The scattering length of the potential r²e^(−r) + 12e^(−4r) in the s wave, bounded by its Born series

In the continuum in three dimensions, H = −∇² + g v(r) (ħ = 1, mass ½), with v(r) = r²e^(−r) + 12e^(−4r). At zero energy and ℓ = 0 the radial function R approaches 1 − a/r. How tightly do N Born terms confine a at g = 0.3 and g = −0.19, and what changes with v multiplied by e^(−r)?

Bounds are rounded outwards (lower ones down, upper ones up), as is the limit on the eigenvalues x, but coefficients in formulas go to the nearest. Percentages, except shares of μ, come from the printed numbers.

Expand r R = Σ(−g)ⁿfₙ from the free solution f₀ = r. Later orders are bounded and solve −fₙ₊₁″ = v fₙ with fₙ₊₁(0) = 0. Then a = m₀g − m₁g² + m₂g³ − …, with mₙ = fₙ₊₁(∞).

v f₀ = r³e^(−r) + 12r e^(−4r)
f₁ = 195/8 − (24 + 18r + 6r² + r³)e^(−r) − (3/8 + 3r/4)e^(−4r)
m₀ = 195/8 = 24.375
v f₁ = 195r²e^(−r)/8 − (24r² + 18r³ + 6r⁴ + r⁵)e^(−2r) + 585e^(−4r)/2 − (288 + 216r + 579r²/8 + 51r³/4)e^(−5r) − (9/2 + 9r)e^(−8r)
f₂ = 87425649/800000 − (585/4 + 195r/2 + 195r²/8)e^(−r) + (315/8 + 477r/8 + 81r²/2 + 57r³/4 + 11r⁴/4 + r⁵/4)e^(−2r) − 585e^(−4r)/32 + (197109/12500 + 7077r/625 + 3507r²/1000 + 51r³/100)e^(−5r) + (27/256 + 9r/64)e^(−8r)
m₁ = 87425649/800000 ≈ 109.2821
m₂ ≈ 516.9384, m₃ ≈ 2460.537, m₄ ≈ 11722.10, m₅ ≈ 55852.07, m₆ ≈ 266122.9

These are moments of a positive measure μ on the eigenvalues x of the Birman–Schwinger kernel K = √v (−∇²)⁻¹ √v, and a = ∫ g dμ/(1 + gx). Here Tr K = 27/4 = 6.75 and Tr K² = 469809/20000 = 23.49045, which exceeds each x², so 0 < x < 1/0.2. For g > −0.2, Jensen's inequality for dμ shows that (195g/8)/(1 + 4.48337g) is below a for repulsion and above it for attraction. For x dμ it gives a ≤ 195g/8 − 109.282g²/(1 + 4.73031g). For (1 − 0.2x)dμ, whose mean is (m₁ − 0.2m₂)/(m₀ − 0.2m₁) ≈ 2.34035, it gives a ≥ 4.73481g/(1 + 2.34035g) + 19.6402g/(1 + 5g). With m₀m₂ − m₁² ≈ 657.80, m₀m₃ − m₁m₂ ≈ 3483.5 and m₁m₃ − m₂² ≈ 1667.3, the two-point Gauss rule sharpens the first formula to (195g/8 + 19.7994g²)/(1 + 5.29565g + 2.53461g²). Decimals are shown rounded, while these formulas, the Born sums and the bounds use unrounded ones. The tables use such rules for N moments, fixing nodes at the ends of the range as needed (Radau, Lobatto), and gaps are relative to a as found by direct integration.

At g = 0.3 the series diverges, its radius being below m₀/m₁ ≈ 0.2230:
N | Born sum | lower | upper | gap
1 | 7.313 | 2.92 | 7.32 | 136%
2 | −2.523 | 3.11 | 3.38 | 8.4%
3 | 11.43 | 3.191 | 3.247 | 1.7%
4 | −8.496 | 3.22863 | 3.2378 | 0.28%
5 | 19.99 | 3.22890 | 3.229281 | 0.012%
6 | −20.73 | 3.2292392 | 3.229263 | 0.00074%
Direct integration (uncertified) gives 3.2292404, so the upper bound has 93% of the slack at N = 4.

At g = −0.19 the sector has no bound state, since 0.19 < 0.2:
N | Born sum | lower | upper | gap
1 | −4.631 | −92.7 | −4.6 | 192%
2 | −8.576 | −83.6 | −31.2 | 114%
3 | −12.12 | −76.3 | −43.5 | 71%
4 | −15.33 | −63.3 | −45.900 | 38%
5 | −18.23 | −47.4 | −45.9773 | 3.1%
6 | −20.86 | −46.049 | −45.981149 | 0.15%
7 | −23.24 | −45.9828 | −45.9812296 | 0.0034%
Direct integration (uncertified) gives −45.9812320, so the four-term sum misses by 67% and the Gauss rule by 0.18%.

With v multiplied by e^(−r):
v f₀ = r³e^(−2r) + 12r e^(−5r)
f₁ = 471/500 − (3/4 + 9r/8 + 3r²/4 + r³/4)e^(−2r) − (24/125 + 12r/25)e^(−5r)
m₀ = 471/500 = 0.942
m₁ ≈ 0.4036152, m₂ ≈ 0.1972013, m₃ ≈ 0.09950247
Now Tr K = 171/200 = 0.855 and Tr K² ≈ 0.28912, so 0 < x < 1/1.85. For g > −1.85, 0.308767g/(1 + 0.198620g) + 0.633233g/(1 + 20g/37) ≤ a ≤ 471g/500 − 0.403615g²/(1 + 0.488587g). At g = 0.3 that is 0.250883 ≤ a ≤ 0.250919, around the integrated 0.25089986, a gap of 0.014% instead of 1.7%. The Gauss rule (471g/500 + 0.179010g²)/(1 + 0.618498g + 0.0556622g²) gives a ≥ 0.25089969. Numerically, the largest x is 1/1.957 instead of 1/0.2099, and its share of μ 79% instead of 93%.